Choosing moments to bound the energy of a ring of 9 sites in the Hubbard model

The nine sites have one orbital each, and the nine bonds are 1–2–…–9 and 1–9. The Hamiltonian is H = −t Σ hᵢⱼ + U Σ nᵢ↑nᵢ↓, where hᵢⱼ = Σσ (c†ᵢσ cⱼσ + h.c.) hops along a bond. Here t = −1 and U = 4, so energies are in units of |t|.

E₀ is the lowest energy of this finite lattice model with nine electrons. Which of 10 families of constraints raise a lower bound on it most cheaply?

Bounds are rounded outwards (lower ones down, upper ones up), and in the table of candidates, shares between 1.5% and 2% are rounded down. Unless stated otherwise, gaps and percentages come from the printed numbers.

The one-electron levels are −1.879 (twice), −1 (twice), 0.347 (twice), 1.532 (twice) and 2, so nine free electrons leave an open shell, with one in the two orbitals at 0.347, at a total of −11.17. With the interaction, the best determinant found gives E₀ ≤ −3.843, and a Lanczos vector of spin 1/2 over 15,876 determinants gives E₀ ≤ −5.016. Their difference, 1.173, serves as the correlation energy.

A ground state chosen with total Sᶻ = ½ makes the matrix ⟨A†B⟩ positive semidefinite for A, B in any list of operators, and has ⟨A†(Σnᵢ − 9)⟩ = ⟨A†(Sᶻ − ½)⟩ = 0, so the least ⟨H⟩ under these conditions is a lower bound. The first list has 1, cᵢσ, nᵢ, nᵢ↑nᵢ↓, cᵢ↑cᵢ↓, the spins Sᵢ and their adjoints. Averaging over the 18 permutations of the sites that preserve H leaves 43 unknown moments, and the bound is −11.171, which up to rounding is no better than dropping the interaction. No state has the optimal moments found. They make site 1 empty, single and double with probabilities p₀ = 0.000, p₁ = 1.000 and p₂ = 0.000, for which Cauchy–Schwarz limits √(⟨h₁₂⟩² + ⟨h₁₉⟩²) to √(8p₁)(√p₀ + √p₂) = 0.00, yet they have √(1.241² + 1.241²) = 1.76.

At site 1 the equations of motion are
  [c₁↑, H] = c₂↑ + c₉↑ + 4n₁↓c₁↑,
  [n₁↓c₁↑, H] = 4n₁↓c₁↑ + (n₁↓c₂↑ − S⁻₁c₂↓ + c†₂↓c₁↑c₁↓) + (n₁↓c₉↑ − S⁻₁c₉↓ + c†₉↓c₁↑c₁↓).
They suggest some of these 10 candidates, each taken together with adjoints, spin-rotated images and i ↔ j:
- Hubbard operators: nᵢ↓cᵢ↑ on the 9 sites
- hops: Σσ c†ᵢσ cⱼσ on the 9 bonds
- singlet pairs: cᵢ↑cⱼ↓ − cᵢ↓cⱼ↑ on the 9 bonds
- spin-dressed electrons: Sᶻᵢcⱼ↑ + S⁻ᵢcⱼ↓ on the 9 bonds
- charge-dressed electrons: nᵢcⱼ↑ on the 9 bonds
- spin twists: Sᵢ×Sⱼ on the 9 bonds
- spin-dressed Hubbard operators: Sᶻᵢ(nⱼ↓ − ½)cⱼ↑ + S⁻ᵢ(nⱼ↑ − ½)cⱼ↓ on the 9 bonds
- distant charge dressings: nᵢcₖ↑ on the 9 pairs i, k two bonds apart
- distant hops: c†ᵢσ cₖσ′ on the 9 pairs i, k two bonds apart
- three-site density matrices: ρ ⪰ 0 on the 9 connected triples

Each round tries every candidate left. The table gives the share of the remaining gap that it closes, and in brackets the moments that it adds. Of those that close at least 2% and a third of the round's largest share, the best per added moment is kept. A row ends when its family is kept. We stop after six rounds. Figures for sets whose bounds aren't printed use unrounded values.

candidate | round 1 | round 2 | round 3 | round 4 | round 5 | round 6
Hubbard operators | 85% (16) | 65% (15)
hops | 51% (22) | 12% (21) | 0% (20) | 0.5% (18) | 0.1% (22) | <0.1% (21)
singlet pairs | 58% (9)
spin-dressed electrons | 0% (43) | 45% (42) | 45% (53)
charge-dressed electrons | 59% (42) | 16% (41) | 14% (52) | 3% (76) | 3% (76) | 1% (102)
spin twists | 0% (12) | 37% (12) | 0% (12) | 10% (11)
spin-dressed Hubbard operators | 0% (46) | 1.6% (45) | 20% (53) | 11% (75) | 20% (74)
distant charge dressings | 3% (42) | 1% (42) | 4% (52) | 3% (83) | 3% (83) | 4% (106)
distant hops | 1.8% (66) | 25% (64) | 0% (62) | 8% (56) | 1.7% (73) | 3% (70)
three-site density matrices | 79% (104) | 68% (101) | 24% (94) | 16% (79) | 7% (76) | 10% (64)

round | added | moments | largest block | seconds for the kept set | E₀ ≥ | gap/correlation energy
1 | singlet pairs | 52 | 14 | 0.03 | −7.600 | 220%
2 | Hubbard operators | 67 | 14 | 0.04 | −5.932 | 78%
3 | spin-dressed electrons | 120 | 19 | 0.07 | −5.523 | 43%
4 | spin twists | 131 | 19 | 0.09 | −5.472 | 39%
5 | spin-dressed Hubbard operators | 205 | 28 | 0.2 | −5.381 | 31%
6 | three-site density matrices | 269 | 28 | 0.3 | −5.344 | 28%

The spin-dressed electrons work together with the singlet pairs: they raise the bound by under 0.001 in round 1, but by 1.158 in round 2. Once the Hubbard operators are in, the gain from three-site density matrices falls from 1.752 to 0.224. Leaving one family out of the final set multiplies its gap by 1.00 (singlet pairs), 1.46 (Hubbard operators), 1.54 (spin-dressed electrons), 1.01 (spin twists), 1.29 (spin-dressed Hubbard operators) and 1.11 (three-site density matrices).

Here are some uncertified moments of the optima found, beside the symmetry-averaged trial state's. Some spin correlations are left out.

moment | round 1 | round 2 | round 6 | trial state
⟨n₁↑n₁↓⟩ | 0.099 | 0.090 | 0.102 | 0.098
⟨h₁₂⟩ | −1.241 | −1.019 | −1.001 | −0.949
⟨S₁·S₂⟩ | – | – | −0.331 | −0.305

The mean occupations per one-electron orbital, each rounded on its own, are:

level | round 1 | round 2 | round 6 | trial state
−1.879 | 2.000 | 1.880 | 1.835 | 1.811
−1.000 | 2.000 | 1.674 | 1.722 | 1.647
0.347 | 0.500 | 0.717 | 0.688 | 0.723
1.532 | 0.000 | 0.179 | 0.178 | 0.231
2.000 | 0.000 | 0.099 | 0.155 | 0.177

With the multipliers checked in interval arithmetic, the families kept give −5.344 ≤ E₀ ≤ −5.016. For other values of U, here is the bracket with the first list and Hubbard operators, and the share of it that one more family closes.

U | −8 | −2 | 1 | 2 | 8 | 16
E₀ ≤ | −36.511 | −16.216 | −9.108 | −7.391 | −2.859 | −1.489
E₀ ≥ | −38.051 | −16.802 | −9.365 | −7.962 | −3.708 | −2.001
hops | 0% | 0% | 0% | 0% | 0% | 0%
singlet pairs | 0% | 0% | 0% | 0% | 0% | 0%
spin-dressed electrons | 12% | 6% | 43% | 44% | 48% | 49%
charge-dressed electrons | 32% | 19% | 10% | 12% | 10% | 4%
spin twists | 0% | 0% | 0% | 0% | 0% | 0%
spin-dressed Hubbard operators | 3% | 4% | 6% | 10% | 43% | 51%
distant charge dressings | 17% | 18% | 13% | 9% | 1% | 0.1%
distant hops | 0% | 0% | 0% | 0% | 0% | 0%
three-site density matrices | 63% | 22% | 4% | 6% | 30% | 46%